A bulk exciton with Rashba coupling in both bands

In effective atomic units, H = ½p² + 0.25(σ_xp_y − σ_yp_x) + 0.2(τ_xp_y − τ_yp_x) − 1/r describes the relative motion at zero total momentum, with Pauli matrices σ and τ for the two carriers and no exchange. Enclose E, the lowest level with J_z = L_z + (σ_z + τ_z)/2 = 2 and even parity in z, in the 3D continuum.

Bounds are rounded outwards (lower ones down, upper ones up). Gaps and percentages come from the printed numbers.

Without the attraction, H₀ has the lowest band ½p² − √((0.45p_y)² + (0.45p_x)²). Its minimum is at |p| = 0.45, where the energy is E₀ = −0.45²/2 = −0.10125.

Absorbing the coupling into a matrix gauge field costs at most (0.2025 + 0.2025)/2, so the diamagnetic inequality gives E ≥ −0.5 − 0.2025 = −0.7025. Giving 0.26p² to the attraction puts its lowest level in this sector, n = 2, at −0.125/0.52. Then the band of H₀ − 0.26p² starts at −0.45²/0.96 = −27/128. Together, E ≥ −0.4514. From above, the trial function r e^(−λr) with nℓ, m, spin = 2p, 1, ↑↑ has ⟨H⟩ = 0.5λ² − 0.5λ, and λ = 0.5 gives E ≤ −0.125.

To prove E ≥ ε, show that H − ε has no negative eigenvalue. For a share t of the kinetic energy, write H − ε = [t(p² + λ²)/2 − 1/r] + W. The bracket is diagonal in the Sturmians, which are Coulomb functions with the common exponent λ and ⟨1/r⟩ = 1. Its entries are tλn − 1, with n = radial nodes + ℓ + 1, so only the first few are negative. If W ≥ 0, then W ≥ WP(PWP)⁻¹PW for any projector P (Aronszajn), and with P on a few Sturmians that leaves a finite matrix. For one function φ, with w = ⟨s, Wφ⟩ on each Sturmian s, the determinant changes sign, so that one negative eigenvalue is lifted, if ⟨φ, Wφ⟩ + Σw²/(tλn − 1) < 0. Sturmians left out of a table have w = 0.

Take t = 0.48, λ = 0.8 and ε = −0.355. Then the band of H₀ − 0.24p² starts at −0.45²/1.04 = −81/416. That is at least ε + tλ²/2 = −0.2014, so W ≥ 0. For the single Sturmian φ with nℓ, m, spin = 2p, 1, ↑↑,
  Wφ = [0.832/r + 0.035 + 0.25(σ_xp_y − σ_yp_x) + 0.2(τ_xp_y − τ_yp_x)]φ.
The table has each operator's element between s and φ at λ = 1. By scaling, w is their sum with the weights 0.035/0.8 = 0.04375, 0.25 and 0.2, plus 0.832 for s = φ.
s (nℓ, m, spin) | overlap | σ_xp_y − σ_yp_x | τ_xp_y − τ_yp_x | w | tλn − 1 | w²/(tλn − 1)
2p, 1, ↑↑ | 2 | 0 | 0 | 0.91950 | −0.232 | −3.6443
3p, 1, ↑↑ | −1 | 0 | 0 | −0.043750 | 0.152 | 0.012593
3d, 2, ↑↓ | 0 | 0 | −2 | −0.40000 | 0.152 | 1.0526
3d, 2, ↓↑ | 0 | −2 | 0 | −0.50000 | 0.152 | 1.6447
The last column and ⟨φ, Wφ⟩ = 0.91950 add up to −0.015 < 0. That lifts the bracket's only negative entry, so E ≥ −0.355.

A mixture φ = Σ c·s does better, at t = 0.48, λ = 0.7 and ε = −0.323. Then the band of H₀ − 0.24p² starts at −0.45²/1.04 = −81/416. That covers ε + tλ²/2 = −0.2054. With ⟨X⟩ for ⟨s, Xφ⟩ at λ = 0.7,
  w = ⟨s, Wφ⟩ = 0.364·n·c + 0.078⟨1⟩ + 0.25⟨σ_xp_y − σ_yp_x⟩ + 0.2⟨τ_xp_y − τ_yp_x⟩.
s (nℓ, m, spin) | c | ⟨1⟩ | ⟨σ_xp_y − σ_yp_x⟩ | ⟨τ_xp_y − τ_yp_x⟩ | w | tλn − 1 | w²/(tλn − 1)
2p, 1, ↑↑ | 15 | 41.429 | −10.000 | −8.0000 | 10.051 | −0.328 | −308.00
3p, 1, ↑↑ | 1 | −17.143 | 0 | 0 | −0.24515 | 0.008 | 7.5123
3d, 2, ↑↓ | 4 | 17.143 | 0 | −30.000 | −0.29485 | 0.008 | 10.867
3d, 2, ↓↑ | 5 | 21.4286 | −30.0000 | 0 | −0.36857 | 0.008 | 16.980
4p, 1, ↑↑ | 0 | −2.2588 | 3.1623 | 2.5298 | 1.1203 | 0.344 | 3.6485
4d, 2, ↑↓ | 0 | −6.9985 | 0 | −2.4495 | −1.0358 | 0.344 | 3.1188
4d, 2, ↓↑ | 0 | −8.7482 | −2.4495 | 0 | −1.2947 | 0.344 | 4.8728
4f, 3, ↓↓ | 0 | 0 | −12.000 | −15.000 | −6.0000 | 0.344 | 104.65
4f, 1, ↑↑ | 0 | 0 | −3.8730 | −3.0984 | −1.5879 | 0.344 | 7.3297
Here Σ cw = 147.5 and the last column sums to −149.0. Their total is negative, so E ≥ −0.323.

Now P takes all Sturmians with n ≤ N. The upper bound is Rayleigh–Ritz's in the same shells, with its own λ, and both are checked in interval arithmetic.
N | functions | λ | t | lower | upper | gap/binding | seconds, given λ
2 | 1 | 0.85 | 0.46 | −0.354 | −0.12 | 1.2 | 0.008
3 | 4 | 0.8 | 0.43 | −0.316 | −0.238 | 0.40 | 0.008
4 | 9 | 0.8 | 0.4 | −0.2980 | −0.2881 | 0.051 | 0.008
6 | 25 | 0.8 | 0.395 | −0.29411 | −0.29378 | 0.0017 | 0.01
8 | 49 | 0.8 | 0.395 | −0.2939965 | −0.2939881 | 4.4e-5 | 0.02
11 | 100 | 0.8 | 0.39 | −0.293993795 | −0.293993766 | 1.5e-7 | 0.02
The binding energy obeys 0.192743766 ≤ E₀ − E ≤ 0.192743795, and relative gaps use its lower end. The earlier lower bounds fall short of the best upper one by 212% (diamagnetic inequality), 82% (shared kinetic energy), 32% (one-function projection) and 15% (mixture).

Perturbation theory from −1/8 adds −0.205 (ℓ = 2) at second order. Its total, −0.3300, is below the best lower bound by 19% of the binding energy.

Keeping only the lowest angular momenta, at N = 8 and the same λ, with t searched afresh:
max ℓ | its weight in ψ at N = 11 (uncertified) | lower | upper
1 | 0.4092 | −0.350 | −0.12
2 | 0.4248 | −0.313 | −0.241
3 | 0.1512 | −0.2968 | −0.2907
4 | 0.0118 | −0.29453 | −0.29317
5 | 0.0026 | −0.294060 | −0.293897

The best Ritz function's moments (uncertified), with the first trial's in brackets, are ⟨1/r⟩ ≈ 0.293 (0.250), ⟨r⟩ ≈ 4.14 (5.00), ⟨σ_xp_y − σ_yp_x⟩ ≈ −0.660 (0), ⟨τ_xp_y − τ_yp_x⟩ ≈ −0.649 (0), ⟨σ_z⟩ ≈ 0.267 (1.00) and ⟨σ·τ⟩ ≈ 0.998 (1.00).

Other levels, bounded the same way:
sector | level | lower | upper | level − E ≥ | ≤
J_z = 0, even mirror parity, even in z | 1 | −0.67702 | −0.67701 | −0.38303 | −0.38301
J_z = 0, odd mirror parity, even in z | 1 | −0.50250 | −0.50249 | −0.20851 | −0.20849
J_z = 1, even in z | 1 | −0.60965 | −0.60963 | −0.31566 | −0.31563

Varying a factor on the coupling:
factor | E₀ | binding at least | at most
0.3 | −0.009113 | 0.13404 | 0.13405
0.7 | −0.04961 | 0.16526 | 0.16527
1 | −0.10125 | 0.19274 | 0.19275
1.4 | −0.1985 | 0.22917 | 0.22918